Spectral gap of wires joined as a square antiprism

The wires are AB, BD, BH, CE, EG, FH of length 1; CD, DE, GH of length 2; AC, AG, AH, BC, DF, EF, FG of length 3. The Hamiltonian is −d²/dx², with ψ continuous and outgoing slopes that add up to zero at each vertex, so λ₁ = 0. Bound the gap λ₂. Does an extra wire raise it or lower it?

Bounds are rounded outwards (lower ones down, upper ones up). Percentages and ratios come from the printed bounds.

The closed walk AHFEDFGHBDCEGACBA uses every wire once, so the graph can be cut open into a ring of length 33: λ₂ ≥ 4π²/1089 ≥ 0.0362.

From above, take ψ linear on each wire, with A = −8, B = −5, C = −9, D = −3, E = 1, F = 12, G = 7, H = 4.

wire | ℓ | ∫ψ′² | ∫ψ | ∫ψ²
AB | 1 | 9 | −13/2 | 43
AC | 3 | 1/3 | −51/2 | 217
AG | 3 | 75 | −3/2 | 57
AH | 3 | 48 | −6 | 48
BC | 3 | 16/3 | −21 | 151
BD | 1 | 4 | −4 | 49/3
BH | 1 | 81 | −1/2 | 7
CD | 2 | 18 | −12 | 78
CE | 1 | 100 | −4 | 73/3
DE | 2 | 8 | −2 | 14/3
DF | 3 | 75 | 27/2 | 117
EF | 3 | 121/3 | 39/2 | 157
EG | 1 | 36 | 4 | 19
FG | 3 | 25/3 | 57/2 | 277
FH | 1 | 64 | 8 | 208/3
GH | 2 | 9/2 | 11 | 62
all | 33 | 3461/6 | 3/2 | 4043/3

With its mean removed, λ₂ ≤ (3461/6)/(4043/3 − (3/2)²/33) = 76142/177883 ≤ 0.4281.

On all such functions, ∫ψ′² − 0.42∫ψ² has the diagonal (0.6, 2.493, 0.9067, 1.213, 1.853, 0.6, 0.9067, 1.853) and the off-diagonals −1.07 for ℓ = 1, −0.64 for ℓ = 2 and −0.5433 for ℓ = 3. Of its pivots 0.600, 0.585, −3.49, 2.58, 2.12, 0.386, 0.455, 0.437, one is negative, so these functions' gap exceeds 0.42. The rest of a general ψ vanishes at the vertices, adds its energy without a cross term, and costs at least π²/9. By Cauchy–Schwarz, 1/λ₂ ≤ 1/0.42 + 9/π², so λ₂ ≥ 0.3036. Dividing the wires into equal elements, the same two arguments give:

length | nodes | lower | upper | width/upper | time
1 | 25 | 0.338 | 0.351 | 3.7% | 2 ms
1/2 | 58 | 0.3399 | 0.3430 | 0.90% | 3 ms
1/4 | 124 | 0.34035 | 0.34109 | 0.22% | 9 ms
1/8 | 256 | 0.34045 | 0.34064 | 0.056% | 40 ms

On a wire of length ℓ, a solution of energy k² is fixed by its end values, which allows an exact count. The number of levels below k² is Σ⌊kℓ/π⌋ plus the number of negative Gaussian pivots of the vertex matrix with diagonal Σ cot kℓ and off-diagonals −1/sin kℓ.

Here every kℓ is below π, so only the pivots count.

k | pivots, A to H | count
0.5835 | 0.970, 0.965, −8.31, 3.98, 3.64, 0.474, 0.498, 0.0044 | 1
0.58351 | 0.970, 0.965, −8.32, 3.98, 3.64, 0.474, 0.497, −0.00021 | 2

The count alone gives 0.340472 ≤ λ₂ ≤ 0.340484, and its lower bound is 9.4 times the first one.

An extra wire adds both a connection and some length. The same count is repeated for four of the 28 pairs of vertices, starting where the trial ψ differs most.

added | ℓ | trial ψ at its vertices | new λ₂ ≥ | new λ₂ ≤ | change of midpoint
CF | 1 | −9, 12 | 0.38118 | 0.38119 | +12%
CF | 3 | −9, 12 | 0.35844 | 0.35845 | +5.3%
CF | 8 | −9, 12 | 0.15541 | 0.15542 | −54%
BG | 1 | −5, 7 | 0.36272 | 0.36273 | +6.5%
BG | 3 | −5, 7 | 0.35112 | 0.35113 | +3.1%
BG | 8 | −5, 7 | 0.15872 | 0.15873 | −53%
BE | 1 | −5, 1 | 0.34839 | 0.34840 | +2.3%
BE | 3 | −5, 1 | 0.34164 | 0.34165 | +0.34%
BE | 8 | −5, 1 | 0.16006 | 0.16007 | −53%
EH | 1 | 1, 4 | 0.33968 | 0.33969 | −0.23%
EH | 3 | 1, 4 | 0.33632 | 0.33633 | −1.2%
EH | 8 | 1, 4 | 0.15938 | 0.15939 | −53%

Among these, the largest rise is 12%, for CF of length 1, and the largest fall is 54%, for CF of length 8.